Casimir inequalities for a spin-(1, 2, ½, ½) Heisenberg strip with four sites, one pentagon and two hexagons per cell

Each cell n ∈ ℤ has spins aₙ, bₙ, cₙ and dₙ of lengths 1, 2, ½ and ½ (ħ = 1), and

H = Σₙ [aₙ·cₙ + aₙ·dₙ + dₙ·cₙ₊₁ + bₙ·aₙ₊₁ + cₙ·bₙ₊₁ + bₙ·bₙ₊₁].

Bound the ground-state energy per cell, e, in exact rationals by adding angular momenta.

Bounds are rounded outwards (lower ones down, upper ones up), but a fraction's decimal after ≈ is rounded to the nearest. The gap and percentages come from the printed bounds, and the one after “at most” is rounded up.

Averaged over n, let x = ⟨aₙ·cₙ⟩, y = ⟨aₙ·dₙ⟩, z = ⟨dₙ·cₙ₊₁⟩, u = ⟨bₙ·aₙ₊₁⟩, v = ⟨cₙ·bₙ₊₁⟩ and w = ⟨bₙ·bₙ₊₁⟩, so that e = x + y + z + u + v + w. A block here is two groups of spins, with one coupling inside each and one between them. The pairs in a group of total length A add up to [A(A + 1) − Σs(s + 1)]/2, and groups of lengths A ≥ B have a scalar product in [−B(A + 1), AB]. A block's lowest level is a linear inequality on the means, and a linear program combines these.

Single bonds give x ≥ −1, y ≥ −1, z ≥ −3/4, u ≥ −3, v ≥ −3/2 and w ≥ −6, so e ≥ −1 − 1 − 3/4 − 3 − 3/2 − 6 = −53/4 = −13.25.

Blocks of three spins:
- a₂·(b₁ + c₂) ≥ −1×(5/2 + 1), so x + u ≥ −7/2 (the last optimum had −4).
- c₁·(a₁ + b₂) ≥ −½×(3 + 1), so x + v ≥ −2 (was −5/2).
- d₁·(a₁ + c₂) ≥ −½×(3/2 + 1), so y + z ≥ −5/4 (was −7/4).
- a₂·(b₁ + d₂) ≥ −1×(5/2 + 1), so y + u ≥ −7/2 (was −4).
- c₂·(d₁ + b₃) ≥ −½×(5/2 + 1), so z + v ≥ −7/4 (was −9/4).
- b₂·(b₁ + b₃) ≥ −2×(4 + 1), so w ≥ −5 (was −6).
Then e = (1/2)(x + u) + (1/2)(x + v) + (1/2)(y + z) + (1/2)(y + u) + (1/2)(z + v) + w ≥ −7/4 − 1 − 5/8 − 7/4 − 7/8 − 5 = −11. An optimal point is x = −3/4, y = −3/4, z = −1/2, u = −11/4, v = −5/4, w = −5.

Blocks of four spins:
- a₂·(b₁ + c₂ + d₂) ≥ −1×(3 + 1), so x + y + u ≥ −4 (was −17/4).
- b₂·(b₁ + a₃ + b₃) ≥ −2×(5 + 1), so u + 2w ≥ −12 (was −51/4).
Then e = (1/2)(x + y + u) + (1/2)(x + v) + (1/2)(y + z) + (1/2)(z + v) + (1/2)(u + 2w) ≥ −2 − 1 − 5/8 − 7/8 − 6 = −21/2 = −10.5. An optimal point is x = −1/2, y = −1, z = −1/4, u = −5/2, v = −3/2, w = −19/4.

Blocks of up to five spins:
- c₂·(d₁ + a₂ + b₃) ≥ −½×(7/2 + 1), so x + z + v ≥ −9/4.
- b₂·(b₁ + c₁ + a₃ + b₃) ≥ −2×(11/2 + 1), so u + v + 2w ≥ −13 (was −27/2).
Then e = (1/2)(x + y + u) + (1/2)(x + z + v) + (1/2)(y + z) + (1/2)(u + v + 2w) ≥ −2 − 9/8 − 5/8 − 13/2 = −41/4 = −10.25. An optimal point is x = −1/2, y = −1, z = −1/4, u = −5/2, v = −3/2, w = −9/2. Such blocks of six gain nothing in x, y, z, u, v and w alone.

Bring in the uncoupled p = ⟨aₙ·bₙ⟩, q = ⟨bₙ·cₙ⟩, r = ⟨cₙ·aₙ₊₂⟩ and t = ⟨cₙ·bₙ₊₂⟩, which must cancel in the end:
- c₂·(d₁ + a₂) ≥ −½×(3/2 + 1), so x + z ≥ −5/4.
- With a₁ + c₁ of length ½ or 3/2, −3 b₁·(a₁ + c₁) + 4 a₁·c₁ is at least −3 − 4 = −7 or −9 + 2 = −7, so 4x − 3p − 3q ≥ −7.
- With c₁ + b₂ of length 3/2 or 5/2, 5 (c₁ + b₂)·(b₁ + a₃ + b₃) + 12 c₁·b₂ is at least −45 − 18 = −63 or −75 + 12 = −63, so 5u + 12v + 10w + 5q + 5r + 5t ≥ −63.
- With b₁ + a₂ of length 1, 2 or 3, 2 b₂·(b₁ + a₂) + 3 b₁·a₂ is at least −6 − 9 = −15, −12 − 3 = −15 or −16 + 6 = −10, so 3u + 2w + 2p ≥ −15.
- With a₃ + b₃ of length 1, 2 or 3, −6 c₁·(a₃ + b₃) + a₃·b₃ is at least −3 − 3 = −6, −6 − 1 = −7 or −9 + 2 = −7, so p − 6r − 6t ≥ −7.
Then e = (2/17)x + (7/34)(x + y + u) + (9/170)(x + z) + (13/85)(x + z + v) + (2/17)(4x − 3p − 3q) + (27/34)(y + z) + (6/85)(5u + 12v + 10w + 5q + 5r + 5t) + (5/34)(3u + 2w + 2p) + (1/17)(p − 6r − 6t) ≥ −2/17 − 14/17 − 9/136 − 117/340 − 14/17 − 135/136 − 378/85 − 75/34 − 7/17 = −3479/340 ≈ −10.2324. An optimal point is x = −1, y = −1, z = −1/4, u = −2, v = −1, w = −847/170, p = 41/85, q = 44/85, r = 257/1020, t = 203/204.

All two-group blocks of up to six among nine consecutive spins (ordered a₁, b₁, c₁, d₁, a₂, …), with 32 unknowns, give e ≥ −9.3889 from 30 inequalities, a separate certificate that is not printed. The uncoupled p, q, r and t were picked with hindsight, by trying subsets of the means in this program's certificate.

From above, take products of blocks in which two groups at full length are coupled to their least total spin. The projection theorem gives the moments, and a bond between blocks has their product. Periods of 1 and 2 cells were searched.
- Single spins, repeated every two cells: point a₁, b₁, c₁, d₂ up and d₁, a₂, b₂, c₂ down. Then x = 1/2, y = −1/2, z = 1/4, u = −2, v = −1 and w = −4, so e ≤ −27/4 = −6.75.
- Pairs, repeated every two cells: couple a₁ with d₁ to total spin ½, pointing up, so that ⟨a₁·d₁⟩ = −1, ⟨aᶻ₁⟩ = 2/3 and ⟨dᶻ₁⟩ = −1/6; likewise a₂ with d₂, pointing down; couple b₂ with c₁ to total spin 3/2, pointing down, so that ⟨c₁·b₂⟩ = −3/2, ⟨bᶻ₂⟩ = −9/5 and ⟨cᶻ₁⟩ = 3/10; point b₁ up and c₂ down. Then x = (1/5 + 1/3)/2 = 4/15, y = −1, z = (1/12 + 1/20)/2 = 1/15, u = (−4/3 − 6/5)/2 = −19/15, v = (−3/2 − 1)/2 = −5/4 and w = −18/5, so e ≤ −407/60 ≈ −6.7833.
- Up to five spins, repeated every two cells: couple a₂ with d₂ to total spin ½, pointing up, so that ⟨a₂·d₂⟩ = −1, ⟨aᶻ₂⟩ = 2/3 and ⟨dᶻ₂⟩ = −1/6; couple b₂ + d₃ + c₄ (spin 3) with a₃ to total spin 2, pointing up, so that, for example, ⟨b₂·a₃⟩ = −8/3, ⟨a₃·d₃⟩ = −2/3, ⟨bᶻ₂⟩ = 16/9, ⟨dᶻ₃⟩ = 4/9 and ⟨aᶻ₃⟩ = −2/3; point b₁, c₁ down. Then x = (1/3 + 8/27)/2 = 17/54, y = (−2/3 − 1)/2 = −5/6, z = (1/4 + 1/12)/2 = 1/6, u = (−4/3 − 8/3)/2 = −2, v = −8/9 and w = −32/9, so e ≤ −367/54 ≈ −6.7963.

Numerically, locally translation-invariant density matrices on 8 spins certify e ≥ −9.682 (1 s for the best cluster tried), and a matrix-product state of bond dimension 32 certifies e ≤ −8.448 (3 s). The gap between the rational bounds −9.3889 (from all two-group blocks) and −367/54 is 2.59, about 31% of |e| ≈ 8.448. By the numerical bounds, the rational lower bound's own error is at most 37% of that gap.

The matrix-product state has x = −0.075, y = −0.829, z = −0.136, u = −2.219, v = −1.108, w = −4.080, p = 1.357, q = 0.604, r = 0.363 and t = 0.792 (uncertified). Its excess over −3479/340, which includes its own error, is the sum of each inequality's slack times its multiplier:

inequality | slack | multiplier | product
x ≥ −1 | 0.925 | 2/17 | 0.109
x + y + u ≥ −4 | 0.877 | 7/34 | 0.181
x + z ≥ −5/4 | 1.039 | 9/170 | 0.055
x + z + v ≥ −9/4 | 0.931 | 13/85 | 0.142
4x − 3p − 3q ≥ −7 | 0.817 | 2/17 | 0.096
y + z ≥ −5/4 | 0.285 | 27/34 | 0.226
5u + 12v + 10w + 5q + 5r + 5t ≥ −63 | 6.604 | 6/85 | 0.466
3u + 2w + 2p ≥ −15 | 2.897 | 5/34 | 0.426
p − 6r − 6t ≥ −7 | 1.427 | 1/17 | 0.084

These products, from the rounded means, add up to 1.785.

With coupling J on the w bonds, e = x + y + z + u + v + Jw. Leaving out the uncoupled pairs, the inequalities above give:

J | optimal x, y, z, u, v, w | e ≥
0 to 1 | −1/2, −1, −1/4, −5/2, −3/2, −9/2 | −23/4 − (9/2)J
1 to 4 | −1, −1, −1/4, −2, −1, −5 | −21/4 − 5J